The best order of 8 unequal ions in a linear harmonic trap

8 classical particles move on the x axis: 4 of kind A (charge q = 1, trap energy 0.5x²), 3 of kind B (charge q = 2, trap energy x²) and 1 of kind C (charge q = 6, trap energy 3x²). A pair at distance r adds qq′/r. Find the order in the ground state, and enclose its energy E₀.

Bounds, including the cost of other orders, are rounded outwards (lower ones down, upper ones up), and the closest rival's energy down and its slack up. Percentages come from the printed bounds.

Clusters first. Write each trap energy as kx²/2. The k total 16, so Lagrange's identity bounds the trap energy below by Σ_pairs kk′r²/32, and each pair can be minimized alone.
pair | number | energy | best r | minimum
AA | 6 | (1/32)r² + 1/r | 2.52 | 0.5953
AB | 12 | (1/16)r² + 2/r | 2.52 | 1.1906
AC | 4 | (3/16)r² + 6/r | 2.52 | 3.5717
BB | 3 | (1/8)r² + 4/r | 2.52 | 2.3811
BC | 3 | (3/8)r² + 12/r | 2.52 | 7.1433
So E₀ ≥ 60.71. The sum of a triple's three such pair energies has the minimum (certified as below) AAA 1.992 (×4), ABA 3.245 (×18), ACA 8.079 (×6), ABB 5.232 (×12), ACB 12.544 (×12), BBB 7.970 (×1), BCB 17.867 (×3). Each pair lies in 6 triples, and dividing the total by 6 gives E₀ ≥ 64.95. The 70 clusters of 4, divided by 15, give 69.14. The 56 clusters of 5, divided by 20, give 72.30.

In a fixed order each pair energy is convex in x′ − x, so it lies above its tangent at trial positions, a constant force qq′/r². The particles then decouple. With G the net force on one from the others, minimizing kx²/2 − Gx gives E ≥ E_trial − Σ (kx − G)²/(2k) for that whole order. Take AABBCBAA at −3.44, −2.69, −1.87, −0.95, 0.37, 1.77, 2.62, 3.38. For each later particle, a row gives the distance, the pair energy and the force on that particle.
A₁ | 0.75, 1.33333, 1.7778 | 1.57, 1.27389, 0.8114 | 2.49, 0.80321, 0.3226 | 3.81, 1.5748, 0.4133 | 5.21, 0.38388, 0.0737 | 6.06, 0.16502, 0.0272 | 6.82, 0.14663, 0.0215
A₂ | 0.82, 2.43902, 2.9744 | 1.74, 1.14943, 0.6606 | 3.06, 1.96078, 0.6408 | 4.46, 0.44843, 0.1005 | 5.31, 0.18832, 0.0355 | 6.07, 0.16474, 0.0271
B₃ | 0.92, 4.34783, 4.7259 | 2.24, 5.35714, 2.3916 | 3.64, 1.0989, 0.3019 | 4.49, 0.44543, 0.0992 | 5.25, 0.38095, 0.0726
B₄ | 1.32, 9.09091, 6.8871 | 2.72, 1.47059, 0.5407 | 3.57, 0.56022, 0.1569 | 4.33, 0.46189, 0.1067
C₅ | 1.4, 8.57143, 6.1224 | 2.25, 2.66667, 1.1852 | 3.01, 1.99336, 0.6622
B₆ | 0.85, 2.35294, 2.7682 | 1.61, 1.24224, 0.7716
A₇ | 0.76, 1.31579, 1.7313
particle | G | kx | slack
A₁ | −3.4475 | −3.44 | 2.8×10⁻⁵
A₂ | −2.6611 | −2.69 | 0.00042
B₃ | −3.8054 | −3.74 | 0.0011
B₄ | −1.9823 | −1.9 | 0.0017
C₅ | 2.363 | 2.22 | 0.0017
B₆ | 3.5994 | 3.54 | 0.00088
A₇ | 2.5409 | 2.62 | 0.0031
A₈ | 3.393 | 3.38 | 8.5×10⁻⁵
The rows' pair energies sum to 5.68076 + 6.35072 + 11.63025 + 11.58361 + 13.23146 + 3.59518 + 1.31579, and the trap adds 26.62225. The minimum for AABBCBAA is therefore in [80.0010, 80.0101].

trial for AABBCBAA | lower | upper | gap/E₀
equal spacing 1 from −3.6, matched to the equilibrium | 49 | 84 | 44%
equilibrium rounded to 0.1 | 79.40 | 80.08 | 0.85%
equilibrium rounded to 0.01 | 80.0010 | 80.0101 | 0.011%
equilibrium rounded to 0.001 | 80.009100 | 80.009192 | 0.00011%
Measured from the final upper bound, the cluster bounds leave 24%, 19%, 14% and 9.6%.

The closest rival, AAABCBBA, taken at −3.46, −2.72, −2.09, −1.33, 0.02, 1.38, 2.36, 3.34, has the unbalanced forces −0.0013, −0.0314, 0.031, 0.0841, −0.1171, −0.0425, 0.0853, −0.0181, so it can't go below its energy less its slack, 80.0658 − 0.0064 = 80.0594. Certifying all 140 orders (up to reflection) at their equilibria, in interval arithmetic, took 0.2 s. The table has the lowest 14 and the highest two.
rank | order | spacings | E, at least
1 | AABBCBAA | 0.75, 0.82, 0.92, 1.33, 1.40, 0.84, 0.76 | 80.009184
2 | AAABCBBA | 0.74, 0.63, 0.76, 1.34, 1.36, 0.99, 0.98 | 80.0652
3 | AABACBBA | 0.75, 0.82, 0.76, 1.13, 1.36, 0.98, 0.98 | 80.0742
4 | AABBCABA | 0.75, 0.82, 0.92, 1.33, 1.18, 0.81, 0.98 | 80.1065
5 | AABCABBA | 0.76, 0.84, 1.40, 1.11, 0.73, 0.96, 0.96 | 80.182
6 | AABCBABA | 0.76, 0.84, 1.40, 1.32, 0.73, 0.77, 0.96 | 80.185
7 | ABAACBBA | 0.96, 0.76, 0.58, 1.12, 1.36, 0.98, 0.97 | 80.268
8 | ABACABBA | 0.97, 0.81, 1.17, 1.11, 0.73, 0.95, 0.96 | 80.280
9 | ABABCABA | 0.96, 0.77, 0.73, 1.32, 1.18, 0.81, 0.97 | 80.283
10 | AAACBBBA | 0.76, 0.67, 1.22, 1.31, 0.89, 0.95, 0.96 | 80.290
11 | AAABCBAB | 0.74, 0.63, 0.76, 1.34, 1.35, 0.78, 0.85 | 80.387
12 | AABACBAB | 0.75, 0.82, 0.75, 1.13, 1.35, 0.78, 0.85 | 80.396
13 | AAABCABB | 0.74, 0.63, 0.76, 1.34, 1.14, 0.77, 1.06 | 80.439
14 | AABBCAAB | 0.75, 0.82, 0.92, 1.32, 1.16, 0.62, 0.85 | 80.445
139 | BBBAAAAC | 1.03, 0.87, 0.64, 0.49, 0.49, 0.51, 1.09 | 84.40
140 | BBAAAABC | 1.01, 0.68, 0.50, 0.48, 0.49, 0.65, 1.31 | 84.50
The first equilibrium's energy is at most 80.009185. So 80.009184 ≤ E₀ ≤ 80.009185, and the ground state is AABBCBAA. Any inequivalent order costs at least 0.056 more, about 0.070% of E₀.